Casimir bounds for Fe₁₂ as a 12-site fragment of the triangular lattice

All 12 sites are Fe³⁺ (s = 5/2). H = Σ J Sᵢ·Sⱼ over 18 bonds (model values, cm⁻¹):
J = 40 on 1–2, 1–5, 2–5, 2–6, 3–4, 3–7, 3–8, 4–8, 5–6, 6–7, 6–9, 7–8, 7–9, 9–10, 9–11, 10–11, 10–12, 11–12
Bound E₀, the lowest of its 2.2×10⁹ energies, by splitting H into solvable pieces.

Bounds are rounded outwards (lower ones down, upper ones up). Gaps, the slack and its shares come from the printed numbers.

If H is a sum of pieces, E₀ is at least the sum of their lowest eigenvalues. S(A) sums the spins on the sites A, so S(A)² = Σ s(s+1) + 2Σ Sᵢ·Sⱼ. Two such spins of sizes a and b, coupled to c (written a ⊗ b → c), have S(A)·S(B) = [c(c+1) − a(a+1) − b(b+1)]/2. Images are under the 48 symmetries generated by (10 11), (3 8), (3 10)(4 12)(7 9)(8 11) and (1 4)(2 3)(5 8)(6 7).

Minimizing each bond, E₀ ≥ −18×40×(5/2)×(5/2 + 1) = −6300. That would need S₆·S(2,5,7,9) = −4×8.75 = −35, below its minimum −27.5.

A star is a site with some of its neighbours. A linear program shares the couplings among stars:
  20 S₆·S(2,5,7,9) ≥ −20×(5/2)×(10 + 1) = −550; likewise S₇·S(3,6,8,9) and S₉·S(6,7,10,11)
  20 S₂·S(1,5,6) ≥ −20×(5/2)×(15/2 + 1) = −425 [6 images]
  20 S₁·S(2,5) ≥ −20×(5/2)×(5 + 1) = −300; likewise S₄·S(3,8) and S₁₂·S(10,11)
Pairs in several pieces get their full J: 2×20 = 40 on 1–2, 2–5, 2–6, 6–7 (and pairs equivalent by symmetry). So E₀ ≥ −3×550 − 6×425 − 3×300 = −5100. No weights do better: ⟨Sᵢ·Sⱼ⟩ = −7.5 on 1–2, 1–5, 2–6, 3–4, 3–7, 4–8, 5–6, 7–8, 9–10, 9–11, 10–12, 11–12; −6.25 on 2–5, 3–8, 6–7, 6–9, 7–9, 10–11 obeys all such inequalities at this energy. But it makes S(1,2,5)² = 26.25 + 2×(−2×7.5 − 6.25) = −16.25, below its minimum 0.75.

Adding triangles:
  20 S(1,2,5)² ≥ 20×(1/2)×(3/2) = 15; likewise S(3,4,8)² and S(10,11,12)²
  40 S₆·S(2,5) ≥ −40×(5/2)×(5 + 1) = −600; likewise S₇·S(3,8) and S₉·S(10,11)
  20 S(6,7,9)² ≥ 20×(1/2)×(3/2) = 15
Subtract the squares' s(s+1) terms, 240×8.75 = 2100. So E₀ ≥ 3×15 − 3×600 + 15 − 2100 = −3840. Bicliques such as S(1,6)·S(2,5) gain nothing.

S(A)², S(B)² and S(A)·S(B) commute, so mixed pieces are solvable too, bonded or not:
  21.2 S₆·S(2,5,7,9) + 3.2 S(2,5,7,9)² is least at 5/2 ⊗ 8 → 11/2: 21.2×(−22.5) + 3.2×72 = −246.6 [3 images]
  −6.4 S(6,7)·S(9,10,11) + 2 S(6,7)² + 3.5 S(9,10,11)² is least at 5 ⊗ 9/2 → 19/2: −6.4×22.5 + 2×30 + 3.5×24.75 = 2.625 [3 images]
  11.8 S(1,6)·S(2,5) + 7 S(2,5)² is least at 5 ⊗ 5 → 0: 11.8×(−30) + 7×30 = −144 [3 images]
  28.2 S₁·S(2,5) + 6.3 S(2,5)² is least at 5/2 ⊗ 5 → 5/2: 28.2×(−15) + 6.3×30 = −234 [3 images]
Pairs in several pieces get their full J: 28.2 + 11.8 = 40 on 1–2; 14 + 12.6 + 7 + 6.4 = 40 on 2–5; 21.2 + 11.8 + 7 = 40 on 2–6; 6.4 − 6.4 = 0 on 2–7; 2×21.2 + 6.4 + 4 − 2×6.4 = 40 on 6–7 (and pairs equivalent by symmetry). Subtract the squares' s(s+1) terms, 161.7×8.75 = 1414.875. So E₀ ≥ −3×246.6 + 3×2.625 − 3×144 − 3×234 − 1414.875 = −3280.8.

Any state's mean energy bounds E₀ from above. A collinear state with 2, 4, 5, 7, 10, 11 down frustrates 2–5, 3–8, 6–9, 10–11 and gives −14×250 + 4×250 = −2500. In a coupled state Sᵢ acts as gᵢS(A) (projection theorem), with g = 1 at first. Joining A to B adds the energy K times the product S(A)·S(B), where K = Σ J gᵢgⱼ over the bonds between them:
  Align S(1,6) to 5: g = 1/2.
  Align S(4,7) to 5: g = 1/2.
  Align S(9,12) to 5: g = 1/2.
  Align S(10,11) to 5: g = 1/2, inner bonds 40×6.25 = 250.
  S₂ with S₅, 5/2 ⊗ 5/2 → 4: product (20 − 8.75 − 8.75)/2 = 1.25, K = 40, energy 50; g scales by 1/2 and 1/2.
  S(1,6) with S(2,5), 5 ⊗ 4 → 1: product (2 − 30 − 20)/2 = −24, K = 4×40×(1/2)×(1/2) = 40, energy −960; g scales by (30 − 24)/2 = 3 and −2.
  S₃ with S(4,7), 5/2 ⊗ 5 → 7/2: product (15.75 − 8.75 − 30)/2 = −11.5, K = 2×40×(1/2) = 40, energy −460; g scales by (8.75 − 11.5)/15.75 = −11/63 and 74/63.
  S(3,4,7) with S₈, 7/2 ⊗ 5/2 → 1: product (2 − 15.75 − 8.75)/2 = −11.25, K = 40×(−11/63) + 2×40×(37/63) = 40, energy −450; g scales by (15.75 − 11.25)/2 = 9/4 and −5/4.
  S(1,2,5,6) with S(3,4,7,8), 1 ⊗ 1 → 1: product (2 − 2 − 2)/2 = −1, K = 40×(37/28)×(3/2) = 555/7, energy −555/7; g scales by 1/2 and 1/2.
  S(1…8) with S(10,11), 1 ⊗ 5 → 6: product (42 − 2 − 30)/2 = 5, K = 0, energy 0; g scales by (2 + 5)/42 = 1/6 and 5/6.
  S(1…8,10,11) with S(9,12), 6 ⊗ 5 → 1: product (2 − 42 − 30)/2 = −35, K = 40×(1/8)×(1/2) + 40×(37/336)×(1/2) + 4×40×(5/12)×(1/2) = 1065/28, energy −1331.25.
So E₀ ≤ 250 + 50 − 960 − 460 − 450 − 555/7 − 1331.25 = −83455/28, with S = 1.

method | certified E₀ | relative gap to −3145.6
18 bonds | ≥ −6300.0 | 100%
+ 60 stars | ≥ −5100.0 | 62%
+ 7 triangles | ≥ −3840.0 | 22%
+ 3 bicliques | ≥ −3840.0 | 22%
12 pieces as above | ≥ −3280.8 | 4.3%
best mixed pieces found on pairs, ≤ 6 connected sites, stars or bicliques (0.1 s) | ≥ −3278.4 | 4.2%
SDP, ⟨O†O⟩ ≥ 0 for O linear in the spins (10 moments, <0.1 s) | ≥ −3675.1 | 17%
SDP, O quadratic (184 moments, 0.2 s) | ≥ −3175.3 | 0.94%
collinear | ≤ −2500.0 | 21%
coupled | ≤ −2980.5 | 5.2%
matrix-product state (80 multiplets kept, S = 0, 5 s) | ≤ −3145.6 | 0

Uncertified ⟨Sᵢ·Sⱼ⟩, averaged over images, in the matrix-product state (coupled state in brackets): −7.47 (−6.49) on 1–2, 6.25 (3.15) on 2–5, −7.19 (−6.49) on 2–6, −3.16 (−2.03) on 6–7. The last split's slack, −3145.6 + 3280.8 = 135.2, divides among its pieces by how far their means in that state (from unrounded correlations) exceed their minima:
piece | mean | minimum | share with images
−6.4 S(6,7)·S(9,10,11) + 2 S(6,7)² + 3.5 S(9,10,11)² | 28 | 2.625 | 56%
21.2 S₆·S(2,5,7,9) + 3.2 S(2,5,7,9)² | −237.0 | −246.6 | 21%
11.8 S(1,6)·S(2,5) + 7 S(2,5)² | −135.8 | −144 | 18%
28.2 S₁·S(2,5) + 6.3 S(2,5)² | −232.1 | −234 | 4%
Rounding makes the shares total 99%.